Casimir bounds for Ni₇Fe₃ as a 10-site fragment of the square lattice

Sites 1, 3, 4, 6, 7, 9, 10 are Ni²⁺ (s = 1); sites 2, 5, 8 are Fe³⁺ (s = 5/2). H = Σ J Sᵢ·Sⱼ over 11 bonds (model values, cm⁻¹):
J = 20 on 1–2, 2–4, 4–5, 4–8, 7–8
J = 4 on 3–4, 3–7, 6–7, 6–9, 7–10, 9–10
Bound E₀, the lowest of its 472,392 energies, by splitting H into solvable pieces.

Bounds are rounded outwards (lower ones down, upper ones up). Gaps, the slack and its shares come from the printed numbers.

If H is a sum of pieces, E₀ is at least the sum of their lowest eigenvalues. S(A) sums the spins on the sites A, so S(A)² = Σ s(s+1) + 2Σ Sᵢ·Sⱼ. Two such spins of sizes a and b, coupled to c (written a ⊗ b → c), have S(A)·S(B) = [c(c+1) − a(a+1) − b(b+1)]/2. Images are under (6 10).

Minimizing each bond, E₀ ≥ −5×20×1×(5/2 + 1) − 6×4×1×(1 + 1) = −398. That would need S₄·S(2,3,5,8) = −3×3.5 − 2 = −12.5, below its minimum −9.5.

A star is a site with some of its neighbours. A linear program shares the couplings among stars:
  4 S₄·S(2,3,5,8) ≥ −4×1×(17/2 + 1) = −38
  4 S₇·S(3,6,8,10) ≥ −4×1×(11/2 + 1) = −26
  16 S₄·S(2,5,8) ≥ −16×1×(15/2 + 1) = −136
  4 S₉·S(6,10) ≥ −4×1×(2 + 1) = −12
  20 S₁·S₂ ≥ −20×1×(5/2 + 1) = −70
  16 S₇·S₈ ≥ −16×1×(5/2 + 1) = −56
Pairs in several pieces get their full J: 16 + 4 = 20 on 2–4, 4–5, 4–8, 7–8. So E₀ ≥ −38 − 26 − 136 − 12 − 70 − 56 = −338. Bicliques such as S(3,8)·S(4,7) gain nothing.

Any state's mean energy bounds E₀ from above. A collinear state with 2, 3, 5, 6, 8, 10 down satisfies every bond and gives −5×50 − 6×4 = −274. In a coupled state Sᵢ acts as gᵢS(A) (projection theorem), with g = 1 at first. Joining A to B adds the energy K times the product S(A)·S(B), where K = Σ J gᵢgⱼ over the bonds between them:
  Align S(6,10) to 2: g = 1/2.
  S₇ with S₈, 1 ⊗ 5/2 → 3/2: product (3.75 − 2 − 8.75)/2 = −3.5, K = 20, energy −70; g scales by (2 − 3.5)/3.75 = −2/5 and 7/5.
  S₅ with S(7,8), 5/2 ⊗ 3/2 → 4: product (20 − 8.75 − 3.75)/2 = 3.75, K = 0, energy 0; g scales by (8.75 + 3.75)/20 = 5/8 and 3/8.
  S(6,10) with S₉, 2 ⊗ 1 → 1: product (2 − 6 − 2)/2 = −3, K = 2×4×(1/2) = 4, energy −12; g scales by (6 − 3)/2 = 3/2 and −1/2.
  S₁ with S₂, 1 ⊗ 5/2 → 3/2: product (3.75 − 2 − 8.75)/2 = −3.5, K = 20, energy −70; g scales by (2 − 3.5)/3.75 = −2/5 and 7/5.
  S(1,2) with S(5,7,8), 3/2 ⊗ 4 → 11/2: product (35.75 − 3.75 − 20)/2 = 6, K = 0, energy 0; g scales by (3.75 + 6)/35.75 = 3/11 and 8/11.
  S₃ with S(6,9,10), 1 ⊗ 1 → 2: product (6 − 2 − 2)/2 = 1, K = 0, energy 0; g scales by 1/2 and 1/2.
  S(1,2,5,7,8) with S₄, 11/2 ⊗ 1 → 9/2: product (24.75 − 35.75 − 2)/2 = −6.5, K = 2×20×(21/55) + 20×(5/11) = 268/11, energy −1742/11; g scales by (35.75 − 6.5)/24.75 = 13/11 and −2/11.
  S(1,2,4,5,7,8) with S(3,6,9,10), 9/2 ⊗ 2 → 13/2: product (48.75 − 24.75 − 6)/2 = 9, K = 4×(−2/11)×(1/2) + 4×(−78/605)×(1/2) + 2×4×(−78/605)×(3/8) = −122/121, energy −1098/121.
So E₀ ≤ −2×70 − 12 − 1742/11 − 1098/121 < −319.43, with S = 13/2.

method | certified E₀ | relative gap to −326.69
11 bonds | ≥ −398.00 | 22%
+ 28 stars | ≥ −338.00 | 3.5%
+ 2 bicliques | ≥ −338.00 | 3.5%
+ mixtures of S(A)², S(B)², S(A)·S(B) (3 s) | ≥ −338.00 | 3.5%
SDP, ⟨O†O⟩ ≥ 0 for O linear in the spins (37 moments, <0.1 s) | ≥ −466.34 | 43%
SDP, O quadratic (776 moments, 0.7 s) | ≥ −327.10 | 0.13%
collinear | ≤ −274.00 | 16%
coupled | ≤ −319.43 | 2.2%
matrix-product state (54 multiplets kept, S = 13/2, 1 s) | ≤ −326.69 | 0

Uncertified ⟨Sᵢ·Sⱼ⟩, averaged over images, in the matrix-product state (coupled state in brackets): −3.44 (−3.50) on 1–2, −2.71 (−2.48) on 2–4, −0.91 (−0.82) on 3–4, −0.92 (−0.58) on 3–7, −2.82 (−2.95) on 4–5, −2.72 (−2.48) on 4–8, −0.84 (−0.44) on 6–7, −1.46 (−1.50) on 6–9, −3.35 (−3.50) on 7–8. The last split's slack, −326.69 + 338 = 11.31, divides among its pieces by how far their means in that state (from unrounded correlations) exceed their minima:
piece | mean | minimum | share with images
16 S₄·S(2,5,8) | −132.07 | −136 | 35%
16 S₇·S₈ | −53.6 | −56 | 21%
4 S₇·S(3,6,8,10) | −23.8 | −26 | 19%
4 S₄·S(2,3,5,8) | −36.66 | −38 | 12%
20 S₁·S₂ | −68.86 | −70 | 10%
4 S₉·S(6,10) | −11.69 | −12 | 3%